Two biased qubits, and one mode with transverse coupling

With Pauli matrices X, Y, Z and an untruncated oscillator a, in units of a's quantum,
H = 0.25(X₁ + X₂) + 0.5(Z₁ + Z₂) + a†a + 0.8(X₁ + X₂)(a + a†).
Bound the ground energy E from below, by sums of squares and by constraints on the ground state's moments.

Bounds are rounded outwards (lower ones down, upper ones up). Gaps and percentages come from the printed numbers, unless stated otherwise.

H is real and commutes with the relabelling (2 → 1, 1 → 2). A Ritz state with up to 20 quanta gives E ≤ −3.15650223, which is S ≈ 2.04 below the uncoupled level at −1.118. Dropping the square A†A with A = 0.8(X₁ + X₂) + a leaves −1.28 + 0.25(X₁ + X₂) + 0.5(Z₁ + Z₂) − 1.28X₁X₂, so E ≥ −3.2378, a gap of 0.040 S.

Any other squares A†A may be dropped too, if what remains acts on the qubits alone. Letting A combine a, a† and qubit operators of the same symmetry gives −3.1619, closing 93% of that gap. Further terms in A, the best pair first, with the runners-up in brackets:
X₁X₂a and X₁X₂a†: −3.15664, 99.8% closed (in their place, the pair with Z₁Z₂a would reach about −3.16054 and that with Y₁Y₂a −3.16141).

Allowing every A that is linear in the oscillator is the same as minimizing ⟨H⟩ over moments of degree 2 with all ⟨A†A⟩ ≥ 0, and gives −3.1565079. An eigenstate also has ⟨[H, O]⟩ = 0, which that optimum violates. Of the most violated cases, these four gain most, with shares from unrounded bounds:
[H, Z₁Z₂a] = −0.8i(Y₁Z₂ + Z₁Y₂) − 0.5i(Y₁Z₂a + Z₁Y₂a) − Z₁Z₂a − 1.6i(Y₁Z₂a² + Y₁Z₂a†a + Z₁Y₂a² + Z₁Y₂a†a) has the mean 0.0025. Imposed alone, it closes 6.1% of what is left.
[H, Y₁Y₂a] = 0.8i(Y₁Z₂ + Z₁Y₂) − i(X₁Y₂a + Y₁X₂a) − Y₁Y₂a + 0.5i(Y₁Z₂a + Z₁Y₂a) + 1.6i(Y₁Z₂a² + Y₁Z₂a†a + Z₁Y₂a² + Z₁Y₂a†a) has the mean −0.0025. Imposed alone, it closes 5.8% of what is left.
[H, Z₁a] = −0.8iY₁ − 0.8Z₁X₂ − 0.5iY₁a − Z₁a − 1.6i(Y₁a² + Y₁a†a) has the mean 9.1e-4. Imposed alone, it closes 4.2% of what is left.
[H, X₁Z₂a] = −0.8Z₂ − 0.8iX₁Y₂ − 0.5iX₁Y₂a − X₁Z₂a + iY₁Z₂a − 1.6i(X₁Y₂a² + X₁Y₂a†a) has the mean −8.5e-4. Imposed alone, it closes 3.6% of what is left.
A ground state has ⟨O†[H, O]⟩ ≥ 0 as well, since O cannot lower its energy. One case limits the fourth moment:
O = a²: ⟨1.6(X₁a†²a + X₂a†²a) + 2a†²a²⟩ ≤ 0.

In the table O runs over the products whose commutator fits the degree, and ⟨Oᵢ†[H, Oⱼ]⟩ is a positive matrix. A row keeps the bound from a subset of its constraints if that came out higher.
constraints | moments | lower bound | gap/S | time
degree 2: squares | 33 | −3.1565079 | 2.8e-6 | 10 ms
and [H, O] | 33 | −3.15650269 | 2.3e-7 | 10 ms
and O†[H, O] | 33 | −3.15650269* | 2.3e-7 | 40 ms
degree 4: squares alone | 80 | −3.1565079 | 2.8e-6 | 40 ms
and O†[H, O] for O = a² | 80 | −3.1565033 | 5.2e-7 | 30 ms
and [H, O] | 80 | −3.15650239 | 7.8e-8 | 40 ms
and O†[H, O] | 80 | −3.15650239* | 7.8e-8 | 0.2 s
*Proved, but the solver was too inaccurate to tell whether these constraints give more.
Squares of degree 4 alone gain nothing, as their quartic terms cannot cancel. The solver's residuals are bounded with the ground state's ‖aᵏψ‖ ≤ 1.6ᵏ, which follows from taking those powers for O. Maximizing ⟨H⟩ under the last row's constraints gives E ≤ −3.15626 with no trial state.

With ⟨H⟩ held below the Ritz bound, the sixth row encloses these moments of the equal mixture of ground states:
moment | first row's optimum (uncertified) | proved
⟨X₁⟩ | −0.979 | [−0.9795, −0.9794]
⟨Z₁⟩ | −0.193 | [−0.1931, −0.1930]
⟨X₁a⟩ | −1.541 | [−1.5413, −1.5411]
⟨a²⟩ | 2.466 | [2.4659, 2.4660]
⟨a†a⟩ | 2.458 | [2.4580, 2.4582]